Six particles of charge −1 and one of charge 3 in a parabolic dot, at coupling 0.01

In the 3D continuum and in oscillator units, H = Σ (pᵢ² + rᵢ²)/2 + 0.01Σ qᵢqⱼ/rᵢⱼ, with each pair counted once, q = −1 for six particles and q = 3 for one, and no exchange symmetry imposed. Bound the lowest energy E.

Final and intermediate bounds are rounded outwards (lower ones down, upper ones up). Gaps come from the printed numbers.

1. Hall and Post's identity. Σ pᵢ² = ((Σ pᵢ)² + Σ (pᵢ − pⱼ)²)/7, and the same holds for positions. A pair has r = rᵢⱼ, −i∇ = (pᵢ − pⱼ)/2 and g = (7/2)qᵢqⱼ times the coupling. H is the centre of mass, at 3/2, plus 2/7 of a sum over pairs of h = −∇² + r²/4 + g/r, with g = 0.035 for 15 −− pairs and −0.105 for six +− pairs. Replacing each h by its lowest level bounds E from below. That is an s level, so only s levels count here. At g = 0 the first two are 3/2 and 7/2. In the first, ⟨1/r⟩ = √(2/π), which is between 0.79788 and 0.79789, ⟨r⟩ is twice that, and 1/r has the variance 1 − 2/π < 0.3634.

2. Shared kinetic energy and Bazley. An attraction can take a share t of the kinetic energy, which makes a hydrogen atom at −g²/(4t) and leaves an oscillator scaled by √(1 − t). By Cauchy–Schwarz, a repulsion lifts the lowest level by at least g/⟨r⟩, up to the next s level (Bazley).
g = 0.035: h ≥ 1.5 + min(0.035/(2·0.79789), 2) ≥ 1.521932
g = −0.105: h ≥ 1.5·√0.94 − 0.105²/(4·0.06) ≥ 1.408366
So E ≥ 3/2 + (30/7)·1.521932 + (12/7)·1.408366 ≥ 10.43690.

3. Temple's inequality. In the ground state at g = 0, h has the mean 3/2 + g√(2/π) and the variance g²(1 − 2/π). If the mean is below the second s level, the lowest is at least mean − variance/(second − mean). A repulsion only raises levels, and for an attraction, Weyl's inequality bounds the second s level by the oscillator's second plus the atom's first.
g = 0.035: the second s level is at least 3.5, and the mean is between 1.527925 and 1.527926, so h ≥ 1.527925 − 0.3634·0.035²/(3.5 − 1.527926) ≥ 1.527699.
g = −0.105: the second s level is at least 3.5·√0.96 − 0.105²/(4·0.04) ≥ 3.360, and the mean is between 1.416222 and 1.416223, so h ≥ 1.416222 − 0.3634·0.105²/(3.360 − 1.416223) ≥ 1.414160.
So E ≥ 3/2 + (30/7)·1.527699 + (12/7)·1.414160 ≥ 10.47155.

4. A squeezed Gaussian. Any state's mean energy bounds E from above. Take the ground state without charges, and multiply the variance of each relative (Jacobi) mode by some u, which makes its energy 0.75(u + 1/u). A pair whose variance is multiplied by s has ⟨1/r⟩ = √(2/π)/√s. A like pair has its group's factor. The variance of a +− pair comes from each particle's offset from its group's centre, with the share (n − 1)/(2n) for a group of n, and the rest from the centres' separation. Take u = 1.004 for the five modes within the negative charges and 0.97 for the motion of one sign against the other. A +− pair's variance is then multiplied by (5/12)·1.004 + (7/12)·0.97 = 1181/1200.
The relative oscillators give 0.75·(5·(1.004 + 1/1.004) + 0.97 + 1/0.97) ≤ 9.000756, and the charges 0.01·√(2/π)·(15/√1.004 − 18/√(1181/1200)) ≤ −0.025325. So E ≤ 3/2 + 9.000756 − 0.025325 ≤ 10.47544.

Result: 10.47155 ≤ E ≤ 10.47544. Relative to the attraction in the free ground state, 6·0.03·√(2/π) ≈ 0.144, the gaps are 26.8% (shared kinetic energy and Bazley) and 2.7% (Temple). So the charges lower the energy from 21/2.

Second case. H = Σ (pᵢ² + rᵢ²)/2 + 0.02Σ qᵢqⱼ/rᵢⱼ, with each pair counted once, q = −1 for six particles and q = 3 for one, and no exchange symmetry imposed.

1. Hall and Post's identity. H is the centre of mass, at 3/2, plus 2/7 of a sum over pairs of h = −∇² + r²/4 + g/r, with g = 0.07 for 15 −− pairs and −0.21 for six +− pairs.

2. Shared kinetic energy and Bazley.
g = 0.07: h ≥ 1.5 + min(0.07/(2·0.79789), 2) ≥ 1.543865
g = −0.21: h ≥ 1.5·√0.88 − 0.21²/(4·0.12) ≥ 1.315249
So E ≥ 3/2 + (30/7)·1.543865 + (12/7)·1.315249 ≥ 10.37127.

3. Temple's inequality.
g = 0.07: the second s level is at least 3.5, and the mean is between 1.555851 and 1.555852, so h ≥ 1.555851 − 0.3634·0.07²/(3.5 − 1.555852) ≥ 1.554935.
g = −0.21: the second s level is at least 3.5·√0.92 − 0.21²/(4·0.08) ≥ 3.219, and the mean is between 1.332444 and 1.332445, so h ≥ 1.332444 − 0.3634·0.21²/(3.219 − 1.332445) ≥ 1.323949.
So E ≥ 3/2 + (30/7)·1.554935 + (12/7)·1.323949 ≥ 10.43363.

4. A squeezed Gaussian. Take u = 1.008 for the five modes within the negative charges and 0.95 for the motion of one sign against the other. A +− pair's variance is then multiplied by (5/12)·1.008 + (7/12)·0.95 = 1169/1200.
The relative oscillators give 0.75·(5·(1.008 + 1/1.008) + 0.95 + 1/0.95) ≤ 9.002212, and the charges 0.02·√(2/π)·(15/√1.008 − 18/√(1169/1200)) ≤ −0.052608. So E ≤ 3/2 + 9.002212 − 0.052608 ≤ 10.44961.

Result: 10.43363 ≤ E ≤ 10.44961. Relative to the attraction in the free ground state, 6·0.06·√(2/π) ≈ 0.287, the gaps are 27.3% (shared kinetic energy and Bazley) and 5.6% (Temple). So the charges lower the energy from 21/2.

Third case. H = Σ (pᵢ² + rᵢ²)/2 + 0.05Σ qᵢqⱼ/rᵢⱼ, with each pair counted once, q = −1 for six particles and q = 3 for one, and no exchange symmetry imposed.

1. Hall and Post's identity. H is the centre of mass, at 3/2, plus 2/7 of a sum over pairs of h = −∇² + r²/4 + g/r, with g = 0.175 for 15 −− pairs and −0.525 for six +− pairs.

2. Shared kinetic energy and Bazley.
g = 0.175: h ≥ 1.5 + min(0.175/(2·0.79789), 2) ≥ 1.60966
g = −0.525: h ≥ 1.5·√0.7 − 0.525²/(4·0.3) ≥ 1.02530
So E ≥ 3/2 + (30/7)·1.60966 + (12/7)·1.02530 = 10.1562.

3. Temple's inequality.
g = 0.175: the second s level is at least 3.5, and the mean is between 1.63962 and 1.63963, so h ≥ 1.63962 − 0.3634·0.175²/(3.5 − 1.63963) ≥ 1.63363.
g = −0.525: the second s level is at least 3.5·√0.8 − 0.525²/(4·0.2) ≥ 2.785, and the mean is between 1.08111 and 1.08112, so h ≥ 1.08111 − 0.3634·0.525²/(2.785 − 1.08112) ≥ 1.02232, and step 2's value stays.
So E ≥ 3/2 + (30/7)·1.63363 + (12/7)·1.02530 = 1149/112 ≥ 10.2589.

4. A squeezed Gaussian. Take u = 1.02 for the five modes within the negative charges and 0.87 for the motion of one sign against the other. A +− pair's variance is then multiplied by (5/12)·1.02 + (7/12)·0.87 = 0.9325.
The relative oscillators give 0.75·(5·(1.02 + 1/1.02) + 0.87 + 1/0.87) ≤ 9.01604, and the charges 0.05·√(2/π)·(15/√1.02 − 18/√0.9325) ≤ −0.15111. So E ≤ 3/2 + 9.01604 − 0.15111 ≤ 10.3650.

Result: 10.2589 ≤ E ≤ 10.3650. Relative to the attraction in the free ground state, 6·0.15·√(2/π) ≈ 0.718, the gaps are 29.1% (shared kinetic energy and Bazley) and 14.8% (Temple). So the charges lower the energy from 21/2.